Raising a lower bound one Pauli string at a time: 6 electrons in 4 orbitals of oxirene

Oxirene (C₂H₂O, SMILES C1=CO1, with its heavy atoms numbered from the left). It lies in the yz plane. Bond lengths in Å: C1–C2 1.27; C2–O, C1–O 1.47. We keep 6 electrons in 4 localized RHF/cc-pVDZ orbitals, and freeze the other 16. Filled in the mean field: 1 = s(O), 2 = sp(C1) − sp(C2) − py(O), 3 = px(O). Empty: 4 = σ*(C1–O).

With 3 up and 3 down electrons there are 16 determinants, which fit in 4 qubits. Qubits 1 and 2 say which orbital has no up electron, as 00, 10, 01 or 11 for orbitals 1 to 4, and qubits 3 and 4 say which has no down electron. In Pauli strings, with rounded coefficients in millihartree and without its constant or any very small terms, H is defined as the average of this sum and its image under the exchange of qubits 1 ↔ 3 and 2 ↔ 4:
42 X1 + 572 Z1 − 79 X2 + 626 Z2 − 42 X1X2 + 42 X1Z2 + 42 Y1Y2 + 79 Z1X2 − 95 Z1Z2 + 27 X1X3 + 4 X1Z3 + 55 Z1Z3 + 14 X1X4 + 4 X1Z4 − 42 Z1X4 + 37 Z1Z4 + 53 X2X4 − 25 X2Z4 + 25 Z2Z4 − 28 X1X2X3 − 26 X1X2Z3 + 31 X1Z2X3 + 4 X1Z2Z3 + 16 Y1Y2X3 + 26 Y1Y2Z3 + 5 Z1X2X3 + 42 Z1X2Z3 − 4 Z1Z2X3 − 15 Z1Z2Z3 + 6 X1X2X4 − 21 X1X2Z4 − 5 X1Z2X4 + 4 X1Z2Z4 − 6 Y1Y2X4 + 21 Y1Y2Z4 + 23 Z1X2X4 + 25 Z1X2Z4 + 12 Z1Z2X4 − 2 Z1Z2Z4 + 20 X1X2X3X4 − 16 X1X2X3Z4 − 10 Y1Y2X3X4 − 6 X1X2Z3X4 − 5 X1X2Z3Z4 + 27 X1Z2X3Z4 + 28 Y1Y2X3Z4 − 14 X1Z2Z3X4 − 4 X1Z2Z3Z4 + 20 Y1Y2Y3Y4 + 6 Y1Y2Z3X4 + 5 Y1Y2Z3Z4 + 53 Z1X2Z3X4 − 12 Z1X2Z3Z4 + 18 Z1Z2Z3Z4

E₀ is the lowest eigenvalue of this H. Its energy is linear in the moments, the expectation values of Pauli strings. As H is real, we can take the state to be real, so that strings with an odd number of Y's have moment zero. We also average the state over the exchange, so that a string and its image have the same moment. Minimizing ⟨H⟩ over all values of the moments that meet a chosen set of necessary conditions is a semidefinite program, and gives a lower bound (the moment or sum-of-squares hierarchy, or bootstrap).

The conditions that we impose are:
- Box bounds: every moment is within ±1.
- The square O†O has ⟨O†O⟩ ≥ 0 for every real combination O of the operators in a chosen basis, so that their moment matrix ⟨A†B⟩ is positive semidefinite. The basis can hold 1 and any string, times i if it has an odd number of Y's. Products follow from X² = Y² = Z² = 1, XY = iZ, YZ = iX and ZX = iY. A moment enters the program when it first appears in H or in a condition, so a larger basis can bring new unknowns. So we test a candidate on the known part of its matrix, leaving out the operators whose products with it are new moments.

This H is small enough to diagonalize, so we do that first. To make a trial state, we take the main kets of the exact lowest state, and optimize and round their amplitudes. This trial state, which we don't normalize, gives an upper bound. Its kets give the qubits in order, with Z = 1 on 0 and Z = −1 on 1.
ψ = 200|1111⟩ − 12|1010⟩ − 4|0000⟩ − 3|0101⟩ − 2|1110⟩ − 2|1011⟩ − |1000⟩ − |0010⟩
Its energy is U ≈ −1147.409, and its correlation energy, counted from its first ket, is 6.4. By the gap we mean U minus the lower bound, and by a gain or loss a rise or fall of the lower bound. We also use E₀ to judge our progress and decide when to stop.

We start with these operators in the basis:
Basis: 1, X1, iY1, Z1, X2, iY2, Z2, X3, iY3, Z3, X4, iY4, Z4
The bound is then −1756.

At each step we look for single operators or small groups that would rule out the current minimizer, and shortlist them, mainly by cheap estimates that use ψ. We try each candidate by solving again, and keep the one that raises the bound most per operator. Those that we show or work through are picked afterwards: the winner, and a sample that favours large gains and violations. Choices are made before rounding, and ties or very near ties are broken arbitrarily. Gains, losses and computed bounds follow from the rounded gaps, so a very small gain or loss shows as zero. Moments, matrix entries, weights and other diagnostics are each rounded from unrounded values, so they can disagree in the last digits, or show as zero when small. Numbers are computed in floating point unless they are called proved. Proved bounds are rounded outwards, and the windows between them come from the printed numbers, as do percentages. By the minimizer we mean the optimal moments, taken near their analytic centre if they aren't unique.

The dual solution is a certificate: it writes ⟨H⟩ as the bound plus nonnegative terms, such as weighted squares. A term's slack is its value in ψ, so the slacks add up to the gap and show where the bound, or ψ, falls short. In a tight certificate, an operator's square can therefore have a large weight only if the operator nearly annihilates ψ. A certificate's split into squares isn't unique, so squares that we quote in different places can come from different splits. In tables, O combines the new operators, and perhaps some already in the basis, so that its square has a negative average at the minimizer.

Step 1. The gap is 609. We try 50 candidates, and show 6.
Terms with most slack, taking at most one from each block: 53(1 + ⟨Z1X2Z3X4⟩) has 47; 42(1 + ⟨Z1X2Z3⟩) has 41.
The off-diagonal moments that lower the minimizer's energy most, relative to ψ, are ⟨Z1X2Z3X4⟩ = −1 (−0.12 in ψ; coefficient 53 in ⟨H⟩, counting every term with this moment), ⟨Z1X2Z3⟩ = −1 (−0.02 in ψ; coefficient 42 in ⟨H⟩), ⟨X1Z2X3⟩ = −1 (0.03 in ψ; coefficient 31 in ⟨H⟩) and ⟨X1X2X3⟩ = 1 (0.00 in ψ; coefficient −28 in ⟨H⟩).
add | O | ⟨O†O⟩ | in ψ | gain
Z2Z4 | Z1 − Z2 − Z2Z4 | −2.9 | 1.0 | 9
X1Z2Z3 | X1 − iY1 − X1Z2Z3 | −2.9 | 1.0 | 112
Z1X2Z3 | X2 − iY2 − Z1X2Z3 | −2.9 | 1.0 | 165
X1X2X3Z4 | X1X2X3Z4 − 0.9 X1 + 0.8 iY1 + 0.5 X2 | −3.2 | 1.3 | 143
X1Z2X3X4 | X1Z2X3X4 − 0.9 X3 + 0.8 iY3 + 0.5 X4 | −3.2 | 1.3 | 143
Z1X2Z3Z4 | Z1X2Z3Z4 − 0.6 iY1 − 0.6 iY2 + 0.6 iY4 | −1.7 | 3.1 | 140
We keep Z1X2Z3. To see why Z1X2Z3 and X2 go together, note that Z1X2Z3|1111⟩ = X2|1111⟩. So this ket of ψ is annihilated by Z1X2Z3 − X2. Its square averages to less than 0.001 in ψ, against 1.0 for Z1X2Z3 alone. The new certificate has Z1X2Z3 in the square of iY4 − 0.99 X4 + 0.44 X2 − 0.36 Z1X2Z3 − 0.79 + …, with weight 75, and its cross terms with Z1X2Z3 supply all of the coefficient 42 of ⟨Z1X2Z3⟩ in ⟨H⟩.

Step 2. The gap is 444. We try 51 candidates, and show 7.
Off the diagonal, the energy is lowered most by ⟨X1Z2X3⟩ = −1 (0.03 in ψ; coefficient 31 in ⟨H⟩), ⟨X1X2X3⟩ = 1 (0.00 in ψ; coefficient −28 in ⟨H⟩), ⟨Y1Y2X3Z4⟩ = −1 (0.00 in ψ; coefficient 28 in ⟨H⟩) and ⟨X1Z2X3Z4⟩ = −1 (−0.03 in ψ; coefficient 27 in ⟨H⟩).
The minimizer has ⟨X1Z2X4⟩ = 1 (0.00 in ψ; coefficient −5 in ⟨H⟩), ⟨X1X2Z3X4⟩ = 1 (0.01 in ψ; coefficient −6 in ⟨H⟩), ⟨Y1Y2X3⟩ = −1 (0.00 in ψ; coefficient 16 in ⟨H⟩), ⟨X1Z4⟩ = −0.01 and ⟨X1X2X3⟩ = 1. For O = X1Z2 − 0.9 X4 − 0.9 Y1Y2X3X4 − 0.5 Z2X3X4,
⟨O†O⟩ = 2.87 − 1.8⟨X1Z2X4⟩ − 1.8⟨X1X2Z3X4⟩ − ⟨X1X2X3⟩ + 1.62⟨Y1Y2X3⟩ + 0.9⟨X1Z4⟩ = 2.87 − 1.80 − 1.80 − 1.00 − 1.62 − 0.01 = −3.36, against 2.9 in ψ.
Adding X1Z2, Z2X3X4 and Y1Y2X3X4 would bring in the new moment ⟨Y1X2Z3Y4⟩, and constrain ⟨X1Z2X3⟩, ⟨X1X2X3⟩, ⟨Y1Y2X3Z4⟩, ⟨Y1Y2Z3⟩ and 13 more, whose box-bound terms have slack 32 + 28 + 28 + 26 + 129 = 243. They gain 224, and separately they gain 72, 70 and 56.
Other candidates:
add | O | ⟨O†O⟩ | in ψ | gain
Y1Y2X3 | Z4 + Y1Y2X3 + 1 | −2.9 | 1.0 | 78
X1Z2X3X4 | X1Z2X3X4 − 0.9 iY4 + 0.8 X4 + 0.5 iY2 | −3.3 | 1.1 | 142
X1X2X3Z4 | X1X2X3Z4 − 0.9 iY2 + 0.8 X2 + 0.5 iY4 | −3.3 | 1.1 | 142
X1X2Z3X4 | X1X2Z3X4 + 0.6 X1 + 0.6 iY3 + 0.6 iY4 | −1.6 | 2.2 | 71
iX1Z2X3Y4 | X4 − iY4 − iX1Z2X3Y4 | −2.9 | 1.0 | 109
Z1X2X3Z4 | Z1 − Z1X2X3Z4 + 1 | −3.0 | 1.0 | 66
We keep X1Z2X3X4. The new certificate has X1Z2X3X4 in the square of Z4 − 0.79 X4 − 0.78 Z3 + 0.69 iY4 − 0.66 X1Z2X3X4 + …, with weight 30, and its cross terms with X1Z2X3X4 supply all of the coefficient 27 of ⟨X1Z2X3Z4⟩ in ⟨H⟩.

Step 3. The gap is 302. We try 50 candidates, and show 8.
Off the diagonal, the energy is lowered most by ⟨Y1Y2X3Z4⟩ = −1 (0.00 in ψ; coefficient 28 in ⟨H⟩), ⟨Y1Y2Z3⟩ = −1 (0.00 in ψ; coefficient 26 in ⟨H⟩), ⟨Z1X2X4⟩ = −1 (0.12 in ψ; coefficient 23 in ⟨H⟩) and ⟨Z1X2Z4⟩ = −1 (−0.02 in ψ; coefficient 25 in ⟨H⟩).
The minimizer has ⟨Y1Y2Z3Z4⟩ = −1 (0.00 in ψ; coefficient 5 in ⟨H⟩), ⟨Y1Y2Z4⟩ = −1 (0.00 in ψ; coefficient 21 in ⟨H⟩) and ⟨Z1⟩ = −0.96. For O = Z3 + Y1Y2Z3Z4 + 1,
⟨O†O⟩ = 3 + 2⟨Y1Y2Z4⟩ + 2⟨Z1⟩ + 2⟨Y1Y2Z3Z4⟩ = 3.00 − 2.00 − 1.92 − 2.00 = −2.92, against 1.0 in ψ.
Adding Y1Y2Z3Z4 would constrain ⟨Y1Y2X3Z4⟩, ⟨Y1Y2Z3⟩, ⟨Y1Y2Z4⟩, ⟨Y1Y2Z3X4⟩ and 2 more, whose box-bound terms have slack 28 + 26 + 21 + 6 + 9 = 90. It gains 63.
Other candidates:
add | O | ⟨O†O⟩ | in ψ | gain
Z1X2X4 | Z1X2X4 + 0.6 iY1 − 0.6 iY4 + 0.6 | −1.6 | 2.2 | 91
Z1Z2Z4 | Z4 − Z1Z2Z4 − 0.6 Z3 + 0.6 | −3.3 | 1.5 | 85
Z2Z3Z4 | Z2 − Z2Z3Z4 − 0.6 Z1 + 0.6 | −3.3 | 1.5 | 99
iX1Y2Y3Y4 | X2 − iY2 − iX1Y2Y3Y4 | −2.9 | 1.0 | 74
iY1Y2Y3Z4 | X3 − iY3 − iY1Y2Y3Z4 | −2.9 | 1.0 | 58
Z1X2Z3Z4 | iY2 − 0.9 X2 − 0.9 Z1X2Z3Z4 | −2.2 | 1.0 | 92
Z1Z2Z3Z4 | Z1 − 0.9 Z2 − 0.9 Z1Z2Z3Z4 | −2.2 | 1.0 | 38
We keep Z2Z3Z4. Note that Z2Z3Z4|1111⟩ = Z2|1111⟩. So this ket of ψ is annihilated by Z2Z3Z4 − Z2. Its square averages to 0.016 in ψ, against 1.0 for Z2Z3Z4 alone. The new certificate has Z2Z3Z4 in the square of Z2 − 0.93 Z2Z3Z4 + 0.57 X4 − 0.46 iY4 + …, with weight 29, and its cross terms with Z2Z3Z4 supply all of the coefficient 25 of ⟨Z1X2Z4⟩ in ⟨H⟩.

Step 4. The gap is 202.9. We try 50 candidates, and show 9.
Terms with most slack: 28(1 + ⟨Y1Y2X3Z4⟩) has 28; 26(1 + ⟨Y1Y2Z3⟩) has 26.
Off the diagonal, the energy is lowered most by ⟨Y1Y2X3Z4⟩ = −1 (0.00 in ψ; coefficient 28 in ⟨H⟩), ⟨Y1Y2Z3⟩ = −1 (0.00 in ψ; coefficient 26 in ⟨H⟩), ⟨Z1X2X4⟩ = −1 (0.12 in ψ; coefficient 23 in ⟨H⟩) and ⟨Y1Y2Z4⟩ = −1 (0.00 in ψ; coefficient 21 in ⟨H⟩).
The minimizer has ⟨Z1X2X4⟩ = −1 (0.12 in ψ; coefficient 23 in ⟨H⟩), ⟨Z1⟩ = −0.96 and ⟨Z1X2Z3X4⟩ = −0.25. For O = Z3 + Z1X2X4 + 1.3,
⟨O†O⟩ = 3.69 + 2⟨Z1X2Z3X4⟩ + 2.6⟨Z1⟩ + 2.6⟨Z1X2X4⟩ = 3.69 − 0.50 − 2.50 − 2.60 = −1.91, against 1.2 in ψ.
Adding Z1X2X4 would bring in the new moment ⟨Z1Y2Z3Y4⟩, and constrain ⟨Z1X2X4⟩, ⟨X1X2X4⟩ and ⟨X1X2Z3X4⟩, whose box-bound terms have slack 26 + 6 + 6 = 38. It gains 41.9.
Other candidates:
add | O | ⟨O†O⟩ | in ψ | gain
Y3Y4 | Z1 + Y3Y4 − 0.6 X2 + 0.6 | −1.8 | 1.5 | 58.4
Y1Y2X3 | Y1Y2X3 − 0.6 iY3 − 0.6 X4 + 0.6 Z4 | −1.5 | 2.0 | 76.6
X1Y3Y4 | X1Y3Y4 − 0.6 iY1 − 0.6 X2 + 0.6 Z2 | −1.5 | 2.0 | 84.3
Y1Y2Z3Z4 | Z3 + Y1Y2Z3Z4 + 1 | −2.9 | 1.0 | 61.1
iY1Z2Y3Y4 | X1 − iY1 − iY1Z2Y3Y4 | −2.9 | 1.0 | 55.1
Z1X2Y3Y4 | X2 − iY2 + Z1X2Y3Y4 | −2.9 | 1.0 | 46.4
Z1Z2X3Z4 | Z1Z2X3Z4 + 0.9 Z2 − 0.9 Z4 | −2.3 | 1.0 | 24.4
Z1Z2Y3Y4 | Z1 + Z1Z2Y3Y4 + 1 | −2.9 | 1.0 | 66.4
We keep X1Y3Y4. Note that X1Y3Y4|1111⟩ = X1Z2X3X4|1111⟩. So this ket of ψ is annihilated by X1Y3Y4 − X1Z2X3X4. Its square averages to 0.003 in ψ, against 1.0 for X1Y3Y4 alone. The new certificate has X1Y3Y4 in the square of X1Z2X3X4 − X1Y3Y4 − 0.73 X1 − 0.5 Z2 + …, with weight 28, and its cross terms with X1Y3Y4 supply all of the coefficient 28 of ⟨Y1Y2X3Z4⟩ in ⟨H⟩.

Step 5. The gap is 118.6. We try 50 candidates, and show 8.
Off the diagonal, the energy is lowered most by ⟨Z1X2X4⟩ = −1 (0.12 in ψ; coefficient 23 in ⟨H⟩), ⟨Y1Y2Z4⟩ = −1 (0.00 in ψ; coefficient 21 in ⟨H⟩), ⟨Y1Y2Y3Y4⟩ = −1 (−0.04 in ψ; coefficient 20 in ⟨H⟩) and ⟨Z1X2Z3X4⟩ = −0.25 (−0.12 in ψ; coefficient 53 in ⟨H⟩).
The minimizer has ⟨Z1X2X4⟩ = −1 (0.12 in ψ; coefficient 23 in ⟨H⟩), ⟨Z1⟩ = −0.97 and ⟨X2X4⟩ = −0.25. For O = iY3 − 0.8 X3 − 0.8 X2X3X4,
⟨O†O⟩ = 2.28 + 1.6⟨Z1⟩ + 1.6⟨Z1X2X4⟩ + 1.28⟨X2X4⟩ = 2.28 − 1.55 − 1.60 − 0.32 = −1.19, against 0.72 in ψ.
Adding X2X3X4 would constrain ⟨Z1X2X4⟩, ⟨X1X2X4⟩ and ⟨X1X2Z3X4⟩, whose box-bound terms have slack 26 + 6 + 6 = 38. It gains 42.1.
Other candidates:
add | O | ⟨O†O⟩ | in ψ | gain
X1Z2 | Z3 + X1Z2 − Z2Z3Z4 | −2.8 | 1.0 | 36.7
Z3X4 | Z3X4 + 0.8 X4 + 0.8 Z1X2Z3 | −1.2 | 0.72 | 29.3
X1X2X4 | iY1 − 0.8 X1 − 0.8 X1X2X4 | −1.2 | 0.72 | 43.1
Z1Z2X4 | Z1Z2X4 + 0.8 iY2 − 0.7 iY4 | −1.0 | 0.79 | 36.3
iY1Z3Z4 | iY1Z3Z4 + 0.7 X1Z2X3X4 − 0.6 iY1 + 0.6 iY2 | −1.9 | 1.0 | 14.4
iY2Y3Y4 | iY2Y3Y4 + 0.6 iY1 − 0.6 X2 − 0.6 Z2 | −1.5 | 2.0 | 52.1
X1X2Z3X4 | X1 − 0.8 iY1 + 0.8 X1X2Z3X4 | −1.2 | 0.72 | 42.3
We keep iY2Y3Y4. The new certificate has iY2Y3Y4 in the square of X2 − 0.95 iY1 − 0.92 iY2 − 0.46 iY2Y3Y4 + …, with weight 23, and its cross terms with iY2Y3Y4 supply all of the coefficient 21 of ⟨Y1Y2Z4⟩ in ⟨H⟩.

Step 6. The gap is 66.5. We try 51 candidates, and show 11.
(a) The minimizer has ⟨Z1X2X4⟩ = −1 (0.12 in ψ; coefficient 23 in ⟨H⟩), ⟨Y1Y2Z3X4⟩ = −1 (−0.01 in ψ; coefficient 6 in ⟨H⟩), ⟨Y2Y4⟩ = 0.22, ⟨Y1X2Y4⟩ = −0.02 and ⟨Z1Z2Z4⟩ = −0.92. For O = iZ1X2Y3X4 + 0.6 iY3 − 0.6 Z4 − 0.6 iY2Y3Y4,
⟨O†O⟩ = 2.08 + 1.2⟨Z1X2X4⟩ + 1.2⟨Y1Y2Z3X4⟩ + 1.2⟨Z1Z2Z4⟩ − 0.72⟨Y2Y4⟩ + 0.72⟨Y1X2Y4⟩ = 2.08 − 1.20 − 1.20 − 1.10 − 0.16 − 0.01 = −1.59, against 0.94 in ψ.
Adding iZ1X2Y3X4 would bring in the new moments ⟨X1Y2Z3Y4⟩, ⟨Y1X2Y3X4⟩ and ⟨Y1X2Z3Y4⟩, and constrain ⟨Z1X2X4⟩, ⟨Y1Y2Z3X4⟩ and ⟨X1X2Z3X4⟩, whose box-bound terms have slack 26 + 6 + 6 = 38. It gains 38.8.
(b) The minimizer has ⟨Z1⟩ = −0.97 and ⟨X2X4⟩ = −0.24. For O = iY1 − 0.8 X1 − 0.8 X1X2X4,
⟨O†O⟩ = 2.28 + 1.6⟨Z1⟩ + 1.6⟨Z1X2X4⟩ + 1.28⟨X2X4⟩ = 2.28 − 1.55 − 1.60 − 0.31 = −1.18, against 0.72 in ψ.
Adding X1X2X4 would bring in the new moment ⟨X1Y2Z3Y4⟩, and constrain ⟨Z1X2X4⟩ and ⟨X1X2Z3X4⟩, whose box-bound terms have slack 26 + 6 = 32. It gains 36.1.
Gains from other candidates: Z1X2 → 36.3; X1Y2Y3 → 22.9; iZ1Z2Y3 → 16.2; iY1Z3Z4 → 12.4; iZ1Y3Z4 → 11.0; X2Z3X4 → 35.1; X1X2Z3X4 → 35.1; iY1X2Z3X4 → 37.2; iY1Z2Y3Y4 → 5.1.
We keep iZ1X2Y3X4. Note that iZ1X2Y3X4|1111⟩ = iY2Y3Y4|1111⟩. So this ket of ψ is annihilated by iZ1X2Y3X4 − iY2Y3Y4. Its square averages to 0.003 in ψ, against 1.0 for iZ1X2Y3X4 alone. The new certificate has iZ1X2Y3X4 in the square of X2 − 0.97 iY2 + 0.66 iY3 + 0.55 iZ1X2Y3X4 − 0.49 iY2Y3Y4 + …, with weight 32, and its cross terms with iZ1X2Y3X4 supply all of the coefficient 23 of ⟨Z1X2X4⟩ in ⟨H⟩.

Step 7. The gap is 27.73. We try 50 candidates, and show 12.
Terms with most slack: the square of iY1 − 0.98 X1 − 0.71 X1Z2X3X4 + 0.65 iY2Y3Y4 + … with weight 15 has 6; 5.0(1 + ⟨Y1Y2Z3Z4⟩) has 5; 4.0(1 − ⟨Z1Z2X3⟩) has 4.0.
(a) The minimizer has ⟨Z1Z2X3⟩ = 1 (0.00 in ψ; coefficient −4 in ⟨H⟩), ⟨X1Z2Z3⟩ = −1 (0.00 in ψ; coefficient 4 in ⟨H⟩) and ⟨Z2Z4⟩ = 0.92. For O = Z3 − iZ1Z2Y3 − Z2Z3Z4,
⟨O†O⟩ = 3 − 2⟨Z1Z2X3⟩ − 2⟨Z2Z4⟩ + 2⟨X1Z2Z3⟩ = 3.00 − 2.00 − 1.84 − 2.00 = −2.84, against 1.0 in ψ.
Adding iZ1Z2Y3 would bring in the new moments ⟨Y1Z2Y3⟩ and ⟨Z1Y2Y3⟩, and constrain ⟨Y1Y2Z3Z4⟩, ⟨Z1Z2X3⟩ and ⟨X1Z2Z3⟩, whose box-bound terms have slack 5.0 + 4.0 + 4.0 = 13.0. It gains 17.32.
(b) The minimizer has ⟨Y1Y2Z3Z4⟩ = −1 (0.00 in ψ; coefficient 5 in ⟨H⟩), ⟨Y1Y2⟩ = −0.01, ⟨Z1Z2⟩ = 0.95, ⟨X1X2X3X4⟩ = −0.13 and ⟨X1X2Z3Z4⟩ = −0.14. For O = iY1Z3Z4 − 0.6 iY1 + 0.6 iY2 + 0.6 X1Z2X3X4,
⟨O†O⟩ = 2.08 − 1.2⟨Z1Z2⟩ + 2.4⟨Y1Y2Z3Z4⟩ − 0.72⟨Y1Y2⟩ + 0.72⟨X1X2Z3Z4⟩ + 0.72⟨X1X2X3X4⟩ = 2.08 − 1.14 − 2.40 + 0.01 − 0.10 − 0.09 = −1.64, against 0.86 in ψ.
Adding iY1Z3Z4 would bring in the new moments ⟨Y1Z2Y3⟩ and ⟨Z1Y2Y3⟩, and constrain ⟨Y1Y2Z3Z4⟩ and ⟨Z1Z2X3⟩, whose box-bound terms have slack 5.0 + 4.0 = 9.0. It gains 11.46.
Gains from other candidates: Y1Y2 and iZ1Y2Z3Z4 → 14.17; Z1X2 → 9.94; X1Z3 → 11.53; Z2Z3 → 6.82; X1X2X4 → 4.99; iZ1Z2Y4 → 7.84; X2Z3Z4 → 6.98; X1Z2Y3Y4 → 7.27; iZ1Y2Y3Y4 → 7.17; Z1Z2X3Z4 → 14.74.
We keep iZ1Z2Y3. Note that iZ1Z2Y3|1111⟩ = iY3|1111⟩. So this ket of ψ is annihilated by iZ1Z2Y3 − iY3. Its square averages to 0.016 in ψ, against 1.0 for iZ1Z2Y3 alone. The new certificate has iZ1Z2Y3 in the square of iY3 − 0.62 iZ1Z2Y3 − 0.42 iY2Y3Y4 − 0.37 X3 + …, with weight 50.

If a square averages to −v at the minimizer, forcing it up to zero should raise the bound by about kv²/2, where k is its stiffness. A new operator often gains more than that, since it allows other squares too. One extra solve gives the stiffness of every square: 1/k = gᵀ(∇²Φ)⁻¹g, where g is the gradient of that average with respect to the independent moments, and Φ = −μ Σ log det is the interior-point solver's barrier, summed over the blocks and scalar inequalities, at the central path's point with μ = gap/200. These estimates can be a poor guide, so we leave them out at steps where box bounds account for much of the gap, and out of a step's table, or its set of worked examples, if that has an estimate far above the gap.

Step 8. The gap is 10.41. We try 51 candidates, and show 10.
Off the diagonal, the energy is lowered most by ⟨X1Z2X3⟩ = −0.18 (0.03 in ψ; coefficient 31 in ⟨H⟩), ⟨Z1X2Z3X4⟩ = −0.20 (−0.12 in ψ; coefficient 53 in ⟨H⟩), ⟨X2X4⟩ = −0.20 (−0.12 in ψ; coefficient 53 in ⟨H⟩) and ⟨Y1Y2Z3⟩ = −0.12 (0.00 in ψ; coefficient 26 in ⟨H⟩).
add | lowest eigenvector of the enlarged matrix | eigenvalue −v | eigenvector's square in ψ | k | kv²/2 | gain
iY1Z3 | 0.6 iY1Z3 + 0.5 iZ1Z2Y3 + 0.4 iY1 − 0.3 iY3 + … | −0.17 | 0.024 | 150 | 2.2 | 5.68
Z1Z3 | 0.6 Z1Z3 + 0.5 Z1 + 0.4 Z3 + 0.3 iY2Y3Y4 + … | −0.10 | 0.056 | 400 | 2.0 | 3.37
X2X4 | 0.4 X1 − 0.4 Z2Z3Z4 + 0.4 X3 + 0.3 X2X4 + … | −0.13 | 0.071 | 260 | 2.2 | 5.64
Z1Z2X3 | 0.6 Z1Z2X3 + 0.4 iY1 − 0.3 X1 + 0.3 X4 + … | −0.21 | 0.013 | 230 | 5.1 | 5.62
X1X2X4, X1X2Z3X4 | 0.5 X1X2X4 + 0.5 X1X2Z3X4 + 0.4 Z3 − 0.3 Z2Z3Z4 + … | −0.32 | 0.013 | 63 | 3.2 | 5.24
Z1X2Z4 | 0.5 Z1X2Z4 − 0.3 Z1X2Z3 − 0.3 iY1 − 0.3 Z3 + … | −0.093 | 0.0078 | 480 | 2.1 | 3.83
Z1X3X4, iZ1Y3X4 | 0.5 iZ1Y3X4 − 0.5 Z1X3X4 − 0.4 Z2 + 0.3 Z1X2Z3 + … | −0.17 | 0.015 | 260 | 3.8 | 3.92
iX2Y3X4 | 0.6 iX2Y3X4 + 0.4 Z3 − 0.4 Z2Z3Z4 + 0.4 iZ1X2Y3X4 + … | −0.26 | 0.012 | 89 | 3.0 | 3.01
iZ1Y2Y3Y4 | 0.6 iZ1Y2Y3Y4 + 0.4 Z3 − 0.4 Z2Z3Z4 + 0.3 iZ1X2Y3X4 + … | −0.33 | 0.004 | 77 | 4.2 | 4.12
Z1Z2X3Z4 | 0.6 Z1Z2X3Z4 − 0.4 iY1 + 0.4 iY4 + 0.3 iZ1Z2Y3 + … | −0.20 | 0.012 | 180 | 3.6 | 5.50
We keep iY1Z3. The new certificate has iY1Z3 in the square of iY1 + 0.68 iY1Z3 + 0.13 iY2 − 0.62 + …, with weight 123, and its cross terms with iY1Z3 supply 22 of the coefficient 26 of ⟨Y1Y2Z3⟩ in ⟨H⟩.

Step 9. The gap is 4.73. We try 51 candidates, and show 11.
Terms with most slack: the square of Z2 − 0.76 iY1 + 0.74 Z4 + 2.06 + … with weight 38 has 2.2.
(a) The minimizer has ⟨Z1Y2Y4⟩ = −0.25 (−0.12 in ψ; coefficient 0 in ⟨H⟩), ⟨Z2Z4⟩ = 0.95 (1.00 in ψ) and ⟨Z2⟩ = −0.979. For O = Z2 + Z4 + 0.5 Z1Y2Y4 + 2,
⟨O†O⟩ = 6.25 + 2⟨Z2Z4⟩ + 8⟨Z2⟩ + 2⟨Z1Y2Y4⟩ = 6.250 + 1.900 − 7.832 − 0.500 = −0.182, against 0.075 in ψ.
Adding Z1Y2Y4 would bring in the new moment ⟨Z1Y2Z3Y4⟩, and give the enlarged matrix the lowest eigenvalue −0.081, whose eigenvector's square has stiffness 410, which suggests a gain of 1.3. It gains 3.54.
(b) The minimizer has ⟨X1X2X4⟩ = −0.213 (−0.01 in ψ; coefficient 6 in ⟨H⟩) and ⟨Z1⟩ = −0.988. For O = X1 − iY1 + 0.2 X2X4,
⟨O†O⟩ = 2.04 + 2⟨Z1⟩ + 0.4⟨X1X2X4⟩ = 2.040 − 1.976 − 0.085 = −0.021, against 0.039 in ψ.
Adding X2X4 would give eigenvalue −0.090 and stiffness 270, so we expect 1.1. It gains 4.10.
Gains from other candidates: X2Z3 → 1.39; Z2X3 → 1.68; iX2Y4 → 3.37; Y2Y4 → 2.52; X1X2X4 and iY1X2X4 → 1.97; iX2Y3X4 → 1.61; X2Y3Y4 → 1.82; iY2Z3X4 → 3.35; iZ1Y2Y3Y4 → 1.08.
We keep X2X4.

Step 10. The gap is 0.629. We try 51 candidates, and show 6.
Off the diagonal, the energy is lowered most by ⟨X1Z2⟩ = −0.008 (0.001 in ψ; coefficient 42 in ⟨H⟩), ⟨Y1Y2X3Z4⟩ = −0.013 (−0.001 in ψ; coefficient 28 in ⟨H⟩) and ⟨X1X2X3X4⟩ = −0.055 (−0.038 in ψ; coefficient 20 in ⟨H⟩).
add | eigenvector | −v | in ψ | k | kv²/2 | gain
iX2X3Y4 | 0.6 iX2X3Y4 + 0.5 Z2 − 0.5 Z3 + 0.3 iY2Y3Y4 + … | −0.030 | 0.0004 | 59 | 0.027 | 0.116
X1X2X3X4 | 0.3 iY1 + 0.3 Z4 + 0.06 X1X2X3X4 + 0.7 + … | −0.0033 | 0.00093 | 20000 | 0.11 | 0.363
iX1X2Y3Z4 | 0.6 X4 − 0.6 iY4 + 0.2 Z1X2Z3 − 0.04 iX1X2Y3Z4 + … | −0.0015 | 0.00039 | 160000 | 0.18 | 0.163
iY1X2X3X4 | 0.3 Z4 + 0.3 Z2 + 0.05 iY1X2X3X4 + 0.8 + … | −0.0021 | 0.00055 | 86000 | 0.19 | 0.363
Y1Y2X3X4 | 0.3 Z2 − 0.3 X3 − 0.05 Y1Y2X3X4 + 0.8 + … | −0.0026 | 0.00066 | 51000 | 0.17 | 0.375
Y1Y2Z3X4 | 0.5 X3 − 0.4 iY3 − 0.4 iZ1X2Y3X4 + 0.06 Y1Y2Z3X4 + … | −0.0028 | 0.0010 | 33000 | 0.13 | 0.154
We keep Y1Y2X3X4.

Step 11. The gap is 0.254. We try 51 candidates, and show 6.
The minimizer has ⟨Z1Z2Z3⟩ = −0.9856 (−0.992 in ψ), ⟨Z1⟩ = −0.9972 and ⟨Z1Z2⟩ = 0.9903. For O = X3 − iY3 − Z1Z2X3 + iZ1Z2Y3,
⟨O†O⟩ = 4 + 4⟨Z1⟩ − 4⟨Z1Z2⟩ − 4⟨Z1Z2Z3⟩ = 4.0000 − 3.9888 − 3.9612 + 3.9424 = −0.0076, against 0.0040 in ψ.
Adding Z1Z2X3 would bring in the new moment ⟨Y1Z2Z3Y4⟩, and give eigenvalue −0.0048 and stiffness 5500, so we expect 0.063. It gains 0.140.
Gains from other candidates: Y2Y4 → 0.053; iY1Y2Y4 → 0.092; X2X3X4 → 0.110; X2Y3Y4 → 0.115; Z1Y2Y3X4 → 0.122.
We keep Z1Z2X3. The new certificate has Z1Z2X3 in the square of Z1Z2X3 − 0.88 X3 − 0.65 iZ1Z2Y3 + 0.53 iY3 + …, with weight 39.

Step 12. The gap is 0.114. We try 51 candidates, and show 10.
Terms with most slack: the square of iY4 − 0.98 X4 − 0.88 Z3 + 0.62 X1Y3Y4 + … with weight 24 has 0.061.
add | eigenvector | −v | in ψ | k | kv²/2 | gain
Z1Z2 | 0.6 Z1Z2 + 0.4 Z1 + 0.4 Z2Z3Z4 − 0.2 Z1Z2X3 + … | −0.00078 | 0.000086 | 110000 | 0.033 | 0.047
iX1X2Y3 | 0.6 iY4 − 0.6 X4 − 0.3 Z3 − 0.03 iX1X2Y3 + … | −0.00058 | 0.00014 | 550000 | 0.093 | 0.054
X1Y2Y3 | 0.6 X4 − 0.6 iY4 + 0.2 Z1X2Z3 − 0.025 X1Y2Y3 + … | −0.00053 | 0.00019 | 720000 | 0.10 | 0.050
Y1X2Y3 | 0.6 iY4 − 0.6 X4 − 0.3 Z3 + 0.03 Y1X2Y3 + … | −0.00059 | 0.00015 | 490000 | 0.085 | 0.055
iX2X3Y4 | 0.6 iX2X3Y4 + 0.5 Z2 − 0.5 Z3 + 0.3 iZ1X2Y3X4 + … | −0.0059 | 0.00044 | 310 | 0.005 | 0.034
iY2X3X4 | 0.6 iY2X3X4 + 0.4 Z4 − 0.4 Z3 + 0.3 iZ1X2Y3X4 + … | −0.0048 | 0.00061 | 320 | 0.004 | 0.027
X1Z2Z3Z4 | 0.5 X1Z2Z3Z4 + 0.3 iY3 + 0.3 X1 + 0.3 Z3 + … | −0.0014 | 0.00044 | 35000 | 0.034 | 0.059
Y1Y2X3Z4 | 0.6 X4 − 0.6 iY4 + 0.3 Z1X2Z3 + 0.025 Y1Y2X3Z4 + … | −0.00052 | 0.00013 | 620000 | 0.084 | 0.040
iY1Y2Y3Z4 | 0.6 X4 − 0.6 iY4 + 0.3 Z3 + 0.03 iY1Y2Y3Z4 + … | −0.00061 | 0.00014 | 450000 | 0.084 | 0.054
iZ1Y2X3X4 | 0.6 iZ1Y2X3X4 + 0.5 Z3 − 0.5 Z2 − 0.3 iY2Y3Y4 + … | −0.0059 | 0.00020 | 300 | 0.005 | 0.018
We keep X1Z2Z3Z4. The new certificate has X1Z2Z3Z4 in the square of iY1 − 0.95 X1 + 0.81 X2 − 0.69 X1Z2Z3Z4 − 0.51 iY3 + …, with weight 31, and its cross terms with X1Z2Z3Z4 supply 22 of the coefficient 27 of ⟨X1Z2X3Z4⟩ in ⟨H⟩.

With 12 operators added, the bound is −1147.464 and the gap is 0.055. We stop here, because little is left to gain in this way.

Putting every allowed operator into the basis would leave a gap of 0.016.

To see which of the first 11 choices still matter, we take each out of the final basis in turn:
operators | gain when added | loss if removed now
Z1X2Z3 | 165 | 83.2
X1Z2X3X4 | 142 | 37.4
Z2Z3Z4 | 99 | 78.8
X1Y3Y4 | 84.3 | 3.65
iY2Y3Y4 | 52.1 | 19.79
iZ1X2Y3X4 | 38.8 | 0.648
iZ1Z2Y3 | 17.32 | 5.07
iY1Z3 | 5.68 | 0.042
X2X4 | 4.10 | 2.564
Y1Y2X3X4 | 0.375 | 0.275
Z1Z2X3 | 0.140 | 0.067

The sum-of-squares certificate for the conditions that we chose, rounded to rational numbers and verified in exact arithmetic, proves E₀ ≥ −1147.465. These are some of its main squares:
weight | operator | slack
129 | iY1 − 0.82 X1 − 0.46 Z2 − 0.7 + … | 0.009
92 | Z2 − 0.4 X3 + 0.31 Z4 + 1.43 + … | 0.009
55 | iY2 − 0.56 Z1X2Z3 − 0.45 X2 + 0.37 + … | 0.004
33 | Z3 − 0.85 Z2Z3Z4 + 0.84 Z1X2Z3 − 0.8 X2 + … | 0.021
30 | Z1Z2X3 − 0.97 X3 − 0.89 iZ1Z2Y3 + 0.87 iY3 + … | 0.007
24 | Z4 − 0.36 Z1X2Z3 + 0.34 X2 + 1.31 + … | 0.004

With the trial state, we have proved −1147.465 ≤ E₀ ≤ −1147.409, a window of 0.056, or 0.88% of ψ's correlation energy. Our earlier diagonalization gave E₀ ≈ −1147.425, so the lower bound is off by 0.040 and the upper by 0.016.